O(3) quantum rotors on the body-centred cubic lattice

Each site of the infinite body-centred cubic lattice has a unit vector n with 3 components, whose squared angular momentum L² has levels l(l + 1). A site has 8 neighbours.
H = ½ Σ L_i² − (2/3) Σ_⟨ij⟩ n_i·n_j.
Bound the ground-state energy per site, e.

Bounds are rounded outwards (lower ones down, upper ones up). Gaps come from the printed bounds.

Write the coupling as −(8/3)n·γn, where the matrix γ has 1/8 on bonds. Then −1 ≤ γ ≤ 1, and dropping L² gives e ≥ −8/3. Next give each bond the share |γ_ij| of its ends' kinetic energy. Its ground state is rotation invariant, and there it is |γ_ij| times the pendulum L² − (16/3) cos θ, with cos θ = n_i·n_j, which is tridiagonal on the zonal harmonics C_l, since cos θ C_l = ((l + 1)C_(l+1) + l C_(l−1))/(2l + 1). Its off-diagonal entries are negative, so putting any positive numbers in place of the C_l bounds it by the least ratio of a row's value to its C_l. Successive ratios C_l/C_(l−1) = 0.486, 0.264, 0.161, 0.121, 1, 1, … give at least −2.597. The shares add up to ½ per site, so e ≥ −1.299.

Completing a square gives L_i² ≥ div F_i − F_i² for any tangent field F_i. For a matrix B = b(γ), let F_i be the part of (Bn)_i tangent to the sphere, and s = n_i·(Bn)_i. Then L_i² ≥ 2(B_ii − s) + s² − (Bn)_i², and s² − 2s ≥ −1. What is left of H is a quadratic form in unit vectors, which its extreme eigenvalue bounds, so
e ≥ tr b − 1/2 − ½ max(b² + (16/3)γ),
with the trace taken per site and the maximum over −1 ≤ γ ≤ 1. Closed walks give tr γ² = 8/8² = 1/8, tr γ⁴ = 216/8⁴ and tr γ⁶ = 8000/8⁶, while tr γ = tr γ³ = tr γ⁵ = 0.
b = 1.96 − 1.36γ has tr b = 1.96 and b² + (16/3)γ = 3.8416 + (4/1875)γ + 1.8496γ² ≤ 5.694, so e ≥ −1.387.
b = 2.31 − 1.29γ − 0.83γ² has tr b = 2.20625 and b² + (16/3)γ = 5.3361 − (9397/15000)γ − 2.1705γ² + 2.1414γ³ + 0.6889γ⁴ ≤ 5.377, so e ≥ −0.983.
b = 2.31 − 1.15γ − 0.64γ² − 0.44γ³ has tr b = 2.23 and b² + (16/3)γ = 5.3361 + (61/3000)γ − 1.6343γ² − 0.5608γ³ + 1.4216γ⁴ + 0.5632γ⁵ + 0.1936γ⁶ ≤ 5.34, so e ≥ −0.940.
The spherical model's b = √(16/3 − (16/3)γ) has tr b ≥ 2.2654 by Gauss quadrature, so e ≥ −0.902, which is the spin-wave energy less 1/2, but for rounding and the error of that quadrature.

From above, independent rotors with |ψ|² = exp(κ cos θ) have ⟨cos θ⟩ = m(κ) = coth κ − 1/κ and energy ¼κm − (8/3)m². At κ = 4, m = 0.7507 and e ≤ −0.752. The bound from a Jastrow state, |ψ|² = exp(−0.59 × potential energy), is only −0.161.

The table collects the lower bounds, by the degree of b. Gaps to −0.752 are relative to the best trial state's |e|, 0.752.
method | e ≥ | gap | seconds
single bonds | −1.299 | 73% | –
degree 1 | −1.387 | 84% | 0.005
degree 2 | −0.983 | 31% | 0.008
degree 3 | −0.940 | 25% | 0.009
degree 5 | −0.912 | 21% | 0.02
degree 8 | −0.904 | 20% | 0.07
square root | −0.902 | 20% | 0.1
So −0.902 ≤ e ≤ −0.752. Second-order perturbation theory gives −(4 × 4/9)/6 ≈ −0.296, above a trial state. Spin waves give −8/3 + 2.266 ≈ −0.40, above a trial state.

With the coupling scaled, and the better lower bound's gap relative to the size of the upper bound:
factor | e ≥ (bonds) | e ≥ (square root) | e ≤ | state | gap
1/8 | −0.03641 | −0.00715 | −0.00450 | Jastrow | 59%
1/4 | −0.1354 | −0.0340 | −0.0167 | Jastrow | 104%
1/2 | −0.453 | −0.232 | −0.120 | product | 93%
2 | −3.286 | −2.630 | −2.453 | product | 7.2%
4 | −7.664 | −6.636 | −6.430 | product | 3.2%
16 | −36.396 | −34.105 | −33.807 | product | 0.88%